Is the CCSD density matrix that of any state? BeCl₂ with Cl1–Be–Cl2 at 90°, (8e, 8o)

The model geometry is linear, with these bond lengths in Å: each Be–Cl 1.81. From there the angle Cl1–Be–Cl2 is set to 90°. H is the Coulomb Hamiltonian of 8 electrons in the 8 natural orbitals of a ¹A₁ CASSCF/cc-pVDZ solution, with 15 inner orbitals (6 a₁, 2 a₂, 1 b₁, 6 b₂) kept full. This finite model is defined by its integrals in double precision, and its lower bounds say nothing about the continuum.

Orbitals (C2v labels; main atomic weights; outer means beyond the valence shells):
1 (a₁): nonbonding; Cl 3p 97%
2 (b₁): π(Be–Cl); Cl 3p 94%
3 (b₂): σ(Be–Cl); Cl 3p 89%
4 (a₁): σ(Be–Cl); Cl 3p 82%, Be 2s 11%
5 (a₁), 6 (b₂), 7 (b₁): partly outer
8 (a₁): outer

The determinant Φ with occupations |22220000⟩ lies at −933.6875 hartree. E is H's lowest singlet eigenvalue, in millihartree (mEh) from there, and −E will be called the correlation energy. Which positivity conditions do the CCSD moments break, and does that take the CCSD energy below E?

Energy bounds are rounded outwards (lower ones down, upper ones up), and the Hartree–Fock, MP2, CCSD and CCSD(T) energies towards E. The bounds' gaps, and the percentages that follow, come from the printed numbers.

⟨H⟩ is linear in the one- and two-electron density matrices (the moments), so its minimum under conditions that every state obeys is a lower bound, here certified in interval arithmetic. The minimizing moments are called the optimum. With annihilators a, occupations n = a†a and their total N, ⟨B†B⟩ ≥ 0 for any linear combination B of monomials aa (D), a†a† (Q) or a†a (G). For aaa (T1) or a†aa (T2), the three-electron terms cancel in ⟨B†B + BB†⟩ ≥ 0. The moments are spin-invariant, and obey the sum rules ⟨X(N − 8)⟩ = ⟨XS_z⟩ = 0 for X = 1 or a†a.

Full CI (492 ¹A₁ functions) gives a state Ψ with the leading weights |22220000⟩ 0.974, |22111100⟩ 0.0058, |21211010⟩ 0.0023, |21120110⟩ 0.0023, |12211001⟩ 0.0020, |22020200⟩ 0.0017. Ψ proves E ≤ −42.437 and is numerically exact, so a lower bound's gap to that is its own slack. MP2, CCSD (iterated from the CISD amplitudes) and CCSD(T) are floating-point values for the same H, on the restricted Hartree–Fock solution that Φ relaxes to. Its HOMO–LUMO gap is 0.85 hartree. In mEh from Φ, it lies at −0.039, MP2 at −35.319, CCSD at −42.307 and CCSD(T) at −42.387.

The CCSD moments are symmetrized matrix elements between its left (Λ) and right states. They obey the sum rules and give its energy, but since the two states differ, squares need not be positive. Like the optima, they are uncertified. In this selection, n with no arrow counts both spins, and S is an orbital's spin.
rounded mean of | Ψ | CCSD | DQG+T1+T2 | DQG
n₁ | 1.993 | 1.993 | 1.993 | 1.990
n₂ | 1.991 | 1.991 | 1.991 | 1.988
n₃ | 1.982 | 1.982 | 1.982 | 1.981
n₄ | 1.981 | 1.982 | 1.981 | 1.981
n₅ | 0.017 | 0.017 | 0.017 | 0.019
n₆ | 0.016 | 0.016 | 0.016 | 0.018
n₇ | 0.011 | 0.011 | 0.011 | 0.012
n₈ | 0.009 | 0.009 | 0.009 | 0.010
a†₆↑a†₆↓a₃↓a₃↑ | −0.042 | −0.042 | −0.042 | −0.041
a†₅↑a†₅↓a₃↓a₃↑ | −0.040 | −0.040 | −0.040 | −0.045
a†₅↑a†₅↓a₄↓a₄↑ | −0.040 | −0.040 | −0.040 | −0.030
S₂·S₇ | −0.005 | −0.005 | −0.005 | −0.004
S₅·S₆ | −0.004 | −0.004 | −0.004 | −0.004

An eigenvalue is the least value of a condition's mean square over B with coefficients of norm 1. For the CCSD moments:
condition | eigenvalue | its operator B
D | −0.00001 | 0.83 a₆↓a₆↑ + 0.38 a₅↓a₅↑ − 0.38 a₇↓a₇↑ − 0.14 a₈↓a₈↑ + …
Q | −0.00001 | 0.95 a†₂↑a†₂↓ + 0.23 a†₁↑a†₁↓ − 0.14 a†₃↑a†₃↓ + 0.12 a†₁↑a†₄↓ − 0.12 a†₁↓a†₄↑ + …
G | −0.00001 | 0.59 a†₄↑a₆↑ − 0.59 a†₄↓a₆↓ − 0.37 a†₃↑a₅↑ + 0.37 a†₃↓a₅↓ − 0.11 a†₃↑a₈↑ + …
T1 | above −10⁻⁵ | –
T2 | above −10⁻⁵ | –

CCSD violates D, for example on orbitals 2 [π(Be–Cl)], 3 [σ(Be–Cl)] and 6, 7 [partly outer]. Take B₁ = a₃↑a₂↑ and B₂ = a₇↑a₆↑.
rounded mean of | Ψ | CCSD
B₁†B₁ = n₂↑n₃↑ | 0.987242 | 0.987327
B₂†B₂ = n₆↑n₇↑ | 0.000676 | 0.000614
B₁†B₂ = a†₂↑a†₃↑a₇↑a₆↑ | −0.024967 | −0.024788
In the last column the cross term's size exceeds the Cauchy–Schwarz limit √(0.987327×0.000614) = 0.024622. For B = B₁ + 38B₂, ⟨B†B⟩ = 0.987327 + 1444×0.000614 − 76×0.024788 = −0.009945, against 0.065894 in Ψ.

CCSD violates Q, for example on orbitals 2 [π(Be–Cl)], 3 [σ(Be–Cl)] and 6, 7 [partly outer]. Take B₁ = a†₆↑a†₇↑ and B₂ = a†₂↑a†₃↑.
rounded mean of | Ψ | CCSD
B₁†B₁ = (1−n₆↑)(1−n₇↑) = 1 − n₆↑ − n₇↑ + n₆↑n₇↑ | 0.987495 | 0.987575
B₂†B₂ = (1−n₂↑)(1−n₃↑) = 1 − n₂↑ − n₃↑ + n₂↑n₃↑ | 0.000676 | 0.000614
B₁†B₂ = a₇↑a₆↑a†₂↑a†₃↑ = a†₂↑a†₃↑a₇↑a₆↑ | −0.024967 | −0.024788
In the last column the cross term's size exceeds the Cauchy–Schwarz limit √(0.987575×0.000614) = 0.024625. For B = B₁ + 38B₂, ⟨B†B⟩ = 0.987575 + 1444×0.000614 − 76×0.024788 = −0.009697, against 0.066147 in Ψ.

CCSD violates G, for example on orbitals 2 [π(Be–Cl)], 3 [σ(Be–Cl)] and 6, 7 [partly outer]. Take B₁ = a†₆↑a₂↓, B₂ = a†₇↑a₃↓ and B₃ = a†₂↑a₆↓.
rounded mean of | Ψ | CCSD
B₁†B₁ = n₂↓(1−n₆↑) = n₂↓ − n₂↓n₆↑ | 0.988470 | 0.988547
B₂†B₂ = n₃↓(1−n₇↑) = n₃↓ − n₃↓n₇↑ | 0.986451 | 0.986538
B₃†B₃ = (1−n₂↑)n₆↓ = n₆↓ − n₂↑n₆↓ | 0.000645 | 0.000588
B₁†B₂ = a†₂↓a₆↑a†₇↑a₃↓ = −a†₂↓a†₇↑a₆↑a₃↓ | −0.000562 | −0.000561
B₁†B₃ = a†₂↓a₆↑a†₂↑a₆↓ = −a†₂↑a†₂↓a₆↓a₆↑ | 0.007291 | 0.007266
B₂†B₃ = a†₃↓a₇↑a†₂↑a₆↓ = a†₂↑a†₃↓a₇↑a₆↓ | −0.023307 | −0.023152
For B = B₁ − 3B₂ − 120B₃, the last column gives ⟨B†B⟩ = 0.988547 + 9×0.986538 + 14400×0.000588 + 6×0.000561 − 240×0.007266 − 720×0.023152 = −0.075325, against 0.627021 in Ψ.

The lower bounds L are:
conditions | L | gap over −E | seconds
DQ | −248.466 | 485% | 0.1
DQG | −46.839 | 10% | 0.2
DQG+T1 | −43.636 | 2.8% | 0.5
DQG+T1+T2 | −42.506 | 0.16% | 2.2
Each comes with an identity ⟨H⟩ − L = a sum of squares, which holds for any moments that obey the sum rules. Split by condition, the certificates found give, in mEh:
certificate | moments | D | Q | G | T1 | T2 | rounding | ⟨H⟩ − L
DQ | Ψ | 110.223 | 95.805 | – | – | – | 0.001 | 206.029
DQ | CCSD | 110.150 | 96.009 | – | – | – | 0.000 | 206.159
DQG | Ψ | 0.782 | 0.632 | 2.987 | – | – | 0.001 | 4.402
DQG | CCSD | 0.769 | 0.626 | 3.138 | – | – | −0.001 | 4.532
DQG+T1 | Ψ | 0.032 | 0.033 | 0.542 | 0.590 | – | 0.002 | 1.199
DQG+T1 | CCSD | 0.020 | 0.027 | 0.690 | 0.592 | – | 0.000 | 1.329
DQG+T1+T2 | Ψ | 0.001 | 0.001 | 0.027 | 0.000 | 0.040 | 0.000 | 0.069
DQG+T1+T2 | CCSD | 0.001 | 0.001 | 0.082 | 0.000 | 0.116 | −0.001 | 0.199

CCSD is at least 0.130 mEh above E (about 0.31% of −E), although no state has its moments. CCSD(T) is at least 0.050 mEh above E (about 0.12% of −E). MP2 is at least 7.118 mEh above E (about 17% of −E).